Bazley's bounds for two anyons with statistics parameter 1/2 in a trap, with dipolar repulsion

Two anyons in a plane gain the phase exp(iπα), α = 1/2, on exchange, and their wavefunction vanishes at contact. They have H = ½(p₁² + p₂² + r₁² + r₂²) + V in oscillator units, with V = 3/r³ at distance r. E is the lowest level with relative angular momentum −2 + α and an unexcited centre of mass.

Bounds are rounded outwards (lower ones down, upper ones up). Gaps and other percentages come from the printed numbers.

Write the state as f(r) times the free r^(3/2) exp(−r²/4). On f, H = 7/2 + K + V, and means ⟨…⟩ have the weight r⁴ exp(−r²/2). Here Krᵏ = k rᵏ − k(k + 3) rᵏ⁻², so Kr² = −10 + 2r² and Kr⁴ = −28r² + 4r⁴. ⟨Krᵏ⟩ = 0 and ⟨r⟩ = μ = (8/3)√(2/π) ≈ 2.127692 give ⟨r⁻³⟩ = (1/8)μ, ⟨r⁻¹⟩ = (1/4)μ, ⟨r²⟩ = 5, ⟨r³⟩ = 6μ, ⟨r⁴⟩ = 35, ⟨r⁵⟩ = 48μ, ⟨r⁶⟩ = 315, ⟨r⁷⟩ = 480μ, ⟨r⁸⟩ = 3465, ⟨r⁹⟩ = 5760μ and ⟨r¹¹⟩ = 80640μ.

K has eigenfunctions f₀ = 1, f₁ = 1 − (1/5)r² and f₂ = 1 − (2/5)r² + (1/35)r⁴, at 0, 2 and 4, and ⟨f₁²⟩ = ⟨1 − (2/5)r² + (1/25)r⁴⟩ = 1 − 2 + 7/5 = 2/5 and ⟨f₂²⟩ = ⟨1 − (4/5)r² + (38/175)r⁴ − (4/175)r⁶ + (1/1225)r⁸⟩ = 1 − 4 + 38/5 − 36/5 + 99/35 = 8/35. If P projects on the first n, Schwarz's inequality gives Bazley's V ≥ P(PV⁻¹P)⁻¹P. K plus this smaller operator is an n × n matrix with all other levels untouched, so its levels are lower bounds. V⁻¹ = r³/3 needs
⟨f₀|r³|f₀⟩ = ⟨r³⟩ = 6μ
⟨f₀|r³|f₁⟩ = ⟨r³ − (1/5)r⁵⟩ = 6μ − (48/5)μ = −(18/5)μ
⟨f₁|r³|f₁⟩ = ⟨r³ − (2/5)r⁵ + (1/25)r⁷⟩ = 6μ − (96/5)μ + (96/5)μ = 6μ
⟨f₀|r³|f₂⟩ = ⟨r³ − (2/5)r⁵ + (1/35)r⁷⟩ = 6μ − (96/5)μ + (96/7)μ = (18/35)μ
⟨f₁|r³|f₂⟩ = ⟨r³ − (3/5)r⁵ + (19/175)r⁷ − (1/175)r⁹⟩ = 6μ − (144/5)μ + (1824/35)μ − (1152/35)μ = −(18/5)μ
⟨f₂|r³|f₂⟩ = ⟨r³ − (4/5)r⁵ + (38/175)r⁷ − (4/175)r⁹ + (1/1225)r¹¹⟩ = 6μ − (192/5)μ + (3648/35)μ − (4608/35)μ + (2304/35)μ = 6μ.
Normalized, V⁻¹ ≈ [[4.255, −4.037, 0.7629], [−4.037, 10.64, −8.444], [0.7629, −8.444, 18.62]], which is inverted before rounding.
n = 1 gives the level 3/(6μ) ≈ 0.235 < 2, so E − 7/2 ≥ 0.234.
For n = 2, inverting and adding K gives [[0.367, 0.139], [0.139, 2.147]], with lowest eigenvalue 1.257 − √(0.89² + 0.139²) ≈ 0.356 < 4, so E − 7/2 ≥ 0.356.
For n = 3, inverting and adding K gives [[0.450, 0.244, 0.092], [0.244, 2.279, 0.117], [0.092, 0.117, 4.103]], with lowest eigenvalue 0.416 < 6, so E − 7/2 ≥ 0.416.

From above, ⟨1/r³ − (1/5)/r⟩ = (1/8)μ − (1/20)μ = (3/40)μ and ⟨1/r³ − (2/5)/r + (1/25)r⟩ = (1/8)μ − (1/10)μ + (1/25)μ = (13/200)μ give the Ritz matrix [[0.798, 0.757], [0.757, 3.037]], with lowest eigenvalue 1.9175 − √(1.1195² + 0.757²) ≈ 0.566. Here are the bounds on E − 7/2, with gaps relative to V's shift of this level, about 0.502.
n | lower | upper | gap
1 | 0.234 | 0.798 | 112%
2 | 0.356 | 0.567 | 42%
4 | 0.447 | 0.519 | 14%
8 | 0.488 | 0.506 | 3.6%
16 | 0.4994 | 0.5023 | 0.58%
32 | 0.50158 | 0.50187 | 0.058%
The last step divides the gap by 0.58/0.058 ≈ 10, and 88% of the rest is the lower bound's, measured from the middle of the final enclosure. Inner projections and Rayleigh–Ritz on 24 powers of r, odd ones included (0.23 s), give 0.501836188 ≤ E − 7/2 ≤ 0.501836231. Altogether 4.001836188 ≤ E ≤ 4.001836231.